²⁰³Pb in the i13/2–p3/2–f5/2–p1/2 shell model with a quadrupole force

²⁰³Pb is modelled as 21 neutrons outside an inert ¹⁸²Pb core, in the finite basis of the orbits 0i13/2, 2p3/2, 1f5/2 and 2p1/2 at ε = 0, 0.7, 1 and 1.6 MeV. They interact only through the force −0.006 MeV·(r₁r₂/b²)² P₂(cos θ₁₂) between distinct nucleons, for oscillator orbitals of length b. Bound the ground-state energy E, the lowest of 3,998 levels.

Bounds are rounded outwards (lower ones down, upper ones up). Gaps come from the printed numbers, and each set of other percentages is rounded to sum to 100%.

Some diagonal elements of the interaction V, in MeV:
p3/2–p3/2, J = 0, 2: −0.051, 0.030
p3/2–f5/2, J = 1…4: −0.037, −0.002, 0.040, −0.009
p3/2–p1/2, J = 1, 2: 0.051, 0.010
f5/2–f5/2, J = 0, 2, 4: −0.058, −0.006, 0.029
f5/2–p1/2, J = 2, 3: −0.009, 0.043
p1/2–p1/2, J = 0: 0
Between J = 0 pairs in i13/2, p3/2, f5/2, p1/2, V ≈ [−0.083, 0, 0, 0; 0, −0.051, −0.015, −0.072; 0, −0.015, −0.058, −0.075; 0, −0.072, −0.075, 0].

Average over all determinants of (i13/2)¹⁴ (p3/2)⁴ (f5/2)³. Pair counts times means of the unrounded V are 91·0.0064 for i13/2–i13/2, 6·0.0169 for p3/2–p3/2, 12·0.0031 for p3/2–f5/2 and 3·0.0116 for f5/2–f5/2, with a mean of 0 for the other 98 pairs. With Σε = 5.8, this centroid gives E ≤ 6.56.

H is the sum over 210 pairs of V + (ε₁ + ε₂)/20, whose lowest eigenvalues are at least −0.084 (J = 0⁺), −0.069 (J = 2⁺), −0.040 (J = 0⁺), −0.037 (J = 4⁺) and −0.012 (J = 5⁻). So E ≥ 210·(−0.084) ≥ −17.64. By Sasaki's bound one pair state holds at most (21 − 1)/2 = 10 pairs, so filling the multiplets gives E ≥ 10·(−0.084) + 50·(−0.069) + 10·(−0.040) + 90·(−0.037) + 50·(−0.012) ≥ −8.62.

Minimizing ⟨H⟩ over two-body density matrices that obey necessary conditions gives a lower bound. Coupled to good angular momentum, the matrix has 67 entries. D, Q and G require ⟨O†O⟩ ≥ 0 for O = aa, a†a† and a†a, and T1 and T2 require ⟨O†O + OO†⟩ ≥ 0 for a†a†a† and a†a†a, in blocks labelled by the rank and parity of O. Where a row's optimum clearly violates a block not yet imposed, one is named.
conditions | blocks, largest size | E ≥ | gap | violated eigenvalue | time
D | 15, 6 | −17.447 | 40590% | G(1⁺): −29 | 20 ms
DQ | 30, 6 | 5.982 | 880% | G(1⁺): −1.9 | 30 ms
DG | 35, 9 | 6.422 | 134% | Q(2⁺): −0.058 | 50 ms
DQG | 50, 9 | 6.444 | 97% | T1(9/2⁻): −0.12 | 60 ms
+T1 | 80, 16 | 6.484 | 29% | T2(1/2⁻): −0.0053 | 0.2 s
+T2 | 115, 50 | 6.487 | 24% | – | 1 s
From above, Hartree–Fock (0.2 s) gives 6.523 and diagonalization in the better parity sector (2,046 states, 0.4 s) gives 6.501. So 6.487 ≤ E ≤ 6.501 MeV, with the lower bound from the +T2 row, whose own certificate isn't printed. Gaps to that upper bound are shares of 0.059 MeV, the trial state's gain below the centroid.

In the trial state, the DQG certificate's squares make up its gap of 0.057 MeV (G 91%, Q 8%, D 1%). Of its 20 G blocks, these matter most. Listed, from unrounded values, are the lowest eigenvalue at the DQ optimum, the MeV lost if the block is dropped, and its squares' value in the trial state.
block | eigenvalue | loss | value
(1⁺) | −1.88 | 0.042 | 0.04
(3⁺) | −1.37 | 0.015 | 0.01
(2⁺) | −1.38 | 0.010 | 0.004

The orbits' occupations (uncertified), and the number of pairs in the fullest J = 0 state, with I the total spin:
optimum | i13/2 | p3/2 | f5/2 | p1/2 | pairs | ⟨I²⟩
DQ | 14.00 | 2.50 | 3.75 | 0.75 | 10.00 | −78.8
DQG | 14.00 | 3.95 | 3.03 | 0.03 | 1.19 | 0.01
+T1 | 14.00 | 3.94 | 3.03 | 0.03 | 1.00 | 7.7
+T2 | 14.00 | 3.93 | 3.04 | 0.02 | 1.00 | 7.5
Hartree–Fock | 14.00 | 3.98 | 3.02 | 0.004 | 1.00 | 7.7
diagonalization | 14.00 | 3.96 | 3.03 | 0.01 | 1.00 | 8.8

With ⟨H⟩ ≤ 6.51 added, the last rung proves that the lowest state has, on average, 13.97 to 14.00 nucleons in i13/2, 3.70 to 4.00 in p3/2, 2.94 to 3.28 in f5/2 and 0.00 to 0.11 in p1/2.